The Neumann gap of a decomino

· A B · ·
C D E · ·
F G H I J

With ∂ψ/∂n = 0 on the boundary of these 10 unit squares, the continuum −∇² has λ₁ = 0. Bound λ₂. Where is its eigenfunction steepest?

Bounds are rounded outwards (lower ones down, upper ones up). Widths come from the printed bounds.

Let m be the mean of ψ on a square. Over adjacent pairs, Σ(m − m′)² ≤ ∫|∇ψ|², and the variance within the squares is at most ∫|∇ψ|²/π². Adding the variances between and within them gives 1/λ₂ ≤ 1/a + 1/π², where a is the gap of the squares' graph Laplacian.

Dropping AD, FG and GH leaves a tree. Join every pair of squares by its path. By Cauchy–Schwarz, 10/a is at most the largest total length of the paths through one link.

link | smaller side | sizes | each side's summed distances to it | total length
DE | CDFG | 4, 6 | 4, 9 | 4×6 + 6×4 + 4×9 = 84
EH | HIJ | 3, 7 | 3, 11 | 3×7 + 7×3 + 3×11 = 75
HI | IJ | 2, 8 | 1, 18 | 2×8 + 8×1 + 2×18 = 60
CD | CF | 2, 8 | 1, 16 | 2×8 + 8×1 + 2×16 = 56
BE | AB | 2, 8 | 1, 14 | 2×8 + 8×1 + 2×14 = 52
IJ | J | 1, 9 | 0, 26 | 9 + 26 = 35
CF | F | 1, 9 | 0, 24 | 9 + 24 = 33
AB | A | 1, 9 | 0, 22 | 9 + 22 = 31
DG | G | 1, 9 | 0, 18 | 9 + 18 = 27

So a ≥ 5/42 and λ₂ ≥ 0.117. The full Laplacian has the diagonal (2, 2, 2, 4, 3, 2, 3, 3, 2, 1). With 0.322 taken off it, the pivots are 1.68, 1.08, 1.68, 2.16, 0.639, 0.631, −3.49, 4.96, 1.48, 0.00074. Only G's is negative, so a > 0.322 and λ₂ ≥ 0.311. From above, try a bilinear ψ with these corner values:

 · −7 −6 −6  ·  ·
−8 −7 −5 −4  ·  ·
−8 −7 −2  5 19 23
−8 −6 −1  9 18 23

Summed from A to J, ∫|∇ψ|² = (16 + 16 + 6 + 96 + 348 + 16 + 156 + 480 + 832 + 124)/6 = 1045/3, ∫ψ² = (1414 + 1000 + 2028 + 1038 + 246 + 1900 + 654 + 510 + 6262 + 15562)/36 = 15307/18 and ∫ψ = −3/4. Without its mean, ψ gives λ₂ ≤ 0.410. On triangles of diameter h, Crouzeix–Raviart elements with Liu's correction, and conforming linear ones, give these lower and upper bounds:

h | edges | lower | upper | width/upper | time
1 | 68 | 0.342 | 0.410 | 17% | 5 ms
1/2 | 256 | 0.361 | 0.387 | 6.7% | 9 ms
1/4 | 992 | 0.3688 | 0.3781 | 2.5% | 20 ms
1/8 | 3904 | 0.3715 | 0.3752 | 0.99% | 0.1 s (also bounding λ₃ to λ₆)

As the last mesh also gives λ₃ ≥ 0.910, the level is simple. An accurate trial state spends these percentages of its kinetic energy in each square, uncertified:

 · <1  1  ·  ·
<1  4 14  ·  ·
 1  8 28 37  7

E, H and I take 79% of it, on 30% of the area.